The monomer–dimer gas on a two-dimensional net with coordination 4, 5, 6 and 7

The infinite net has sites A, B, C and D in each cell (r₁,r₂). The bonds are A–A(0,1), A–B, A–D, A–D(0,−1), B–B(0,1), B–C, B–D, B–D(0,−1), C–C(0,1), C–D(−1,0), D–D(0,1) and their translates, where a bare letter means cell 0. Dimers cover bonds, no two sharing a site, with activity z = 1/2. Bound the pressure p = lim (ln Z)/N per site.

Bounds are rounded outwards (lower ones down, upper ones up). Gaps and percentages come from the printed numbers.

By Heilmann–Lieb the matching polynomial's roots are real, with squares x ≤ 4(7 − 1) = 24. So p is the mean of g(x) = ½ ln(1 + (1/2)x), whose derivatives alternate in sign. By Godsil, ⟨xᵏ⟩ counts closed walks of length 2k on the tree of self-avoiding paths.

From A, the paths of 1, 2, … steps number 5, 25, 115, 472, 1864, and the closed walks of 2, 4, … steps 5, 5² + 2×4 + 5 + 2×6 = 50, 5³ + 2×5×25 + 2×4² + 5² + 2×6² + 115 = 619, then 8449 and 121614.
From B, the paths of 1, 2, … steps number 6, 29, 126, 508, 2012, and the closed walks of 2, 4, … steps 6, 6² + 4 + 2×5 + 3 + 2×6 = 65, 6³ + 2×6×29 + 4² + 2×5² + 3² + 2×6² + 126 = 837, then 11682 and 170609.
From C, the paths of 1, 2, … steps number 4, 17, 84, 368, 1502, and the closed walks of 2, 4, … steps 4, 4² + 5 + 2×3 + 6 = 33, 4³ + 2×4×17 + 5² + 2×3² + 6² + 84 = 363, then 4648 and 64801.
From D, the paths of 1, 2, … steps number 7, 33, 133, 530, 2114, and the closed walks of 2, 4, … steps 7, 7² + 2×4 + 2×5 + 3 + 2×6 = 82, 7³ + 2×7×33 + 2×4² + 2×5² + 3² + 2×6² + 133 = 1101, then 15739 and 233198.
With six rings of 3 bonds per cell, the mean first departs from that on the tree of all non-reversing paths at k = 3: 739 − 6×6/4 = 730.

For k = 0, 1, …, the moments mₖ = ⟨xᵏ⟩ begin 1, 11/2, 115/2, 730, 20259/2, 295111/2, 2214551, 67814737/2. The means of (24 − x)xᵏ begin 37/2, 149/2, 650, 14781/2, 191105/2, 1326781.

A Gauss, Radau or Lobatto rule replaces the spectrum by a few weighted nodes with the same moments up to order K, fixing none, one or both ends of x's range as nodes. The others are the roots of a polynomial that is orthogonal under the weight which vanishes at those ends. The rule integrates a Hermite interpolant of g, whose remainder has one sign, so rules with a node at 0 give lower bounds and the others upper bounds.
K = 1: Lobatto gives (37/48) g(0) + (11/48) g(24), so p ≥ 0.293.
   Gauss gives g(11/2), so p ≤ 0.661.
K = 2: Radau gives (109/230) g(0) + (121/230) g(115/11), so p ≥ 0.481.
   Radau gives 0.9263 g(149/37) + (109/1478) g(24) ≈ 0.511 + 0.095, so p ≤ 0.606.
K = 3: Lobatto gives 0.4150 g(0) + 0.5590 g(1300/149) + 0.02595 g(24) ≈ 0 + 0.469 + 0.033, so p ≥ 0.502.
   Gauss, from the roots of 109x² − 1655x + 2835, gives 0.6860 g(1.968) + 0.3140 g(13.22) ≈ 0.235 + 0.319, so p ≤ 0.554.
K = 4: Radau, from the roots of 2835x² − 54949x + 198185, gives 0.2976 g(0) + 0.4846 g(4.791) + 0.2178 g(14.59) ≈ 0 + 0.296 + 0.230, so p ≥ 0.526.
   Radau, from the roots of 25899x² − 353197x + 512369, gives 0.6374 g(1.650) + 0.3541 g(11.99) + 0.008482 g(24) ≈ 0.192 + 0.344 + 0.011, so p ≤ 0.547.
K = 5: Lobatto, from the roots of 512369x² − 9259345x + 29958539, gives 0.27462 g(0) + 0.47493 g(4.222) + 0.24786 g(13.85) + 0.0025881 g(24) ≈ 0 + 0.2695 + 0.2565 + 0.0033, so p ≥ 0.5293.
   Gauss, from the roots of 58978x³ − 1388777x² + 7852679x − 6388997, gives 0.49387 g(0.97466) + 0.33914 g(7.2569) + 0.16699 g(15.316) ≈ 0.09803 + 0.25982 + 0.18022, so p ≤ 0.5381.

Gaps are relative to the last row's midpoint, p ≈ 0.535, and K = 9 is skipped.
K | p ≥ | p ≤ | gap/p
6 | 0.5331 | 0.5370 | 0.73%
7 | 0.5336 | 0.5354 | 0.34%
8 | 0.53436 | 0.53514 | 0.15%
10 | 0.53460 | 0.53478 | 0.034%
11 | 0.534627 | 0.534706 | 0.015%
These rules and 11 exact moments took 2 s. The Mayer series begins 11/8 − 115/32 + 365/24 − 20259/256 ≈ −66.15, with growing terms. Over a range of z, K = 8 gives:
z | p ≥ | p ≤
1/8 | 0.227096 | 0.227100
1/4 | 0.360087 | 0.360161
1/2 | 0.53436 | 0.53514
1 | 0.7458 | 0.7504
2 | 0.986 | 1.003
5 | 1.334 | 1.384

The covered share of the sites is ρ = ⟨zx/(1 + zx)⟩. Its derivatives in x alternate too, and the rules without the top node are Padé approximants. These are the first few.
ρ ≤ 11z/(2 + 11z) ≤ 0.7334
ρ ≥ 121z/(22 + 230z) ≥ 0.4416
ρ ≤ (1199z + 5670z²)/(218 + 3310z + 5670z²) ≤ 0.6130
ρ ≥ (31185z + 278414z²)/(5670 + 109898z + 396370z²) ≥ 0.5334
ρ ≤ (648758z + 8494077z² + 12777994z³)/(117956 + 2777554z + 15705358z² + 12777994z³) ≤ 0.5754
K = 11 gives 0.56122 ≤ ρ ≤ 0.56184. The Bethe approximation, which ignores rings, gives p ≈ 0.5358, and that lies 0.20% of p above the upper bound.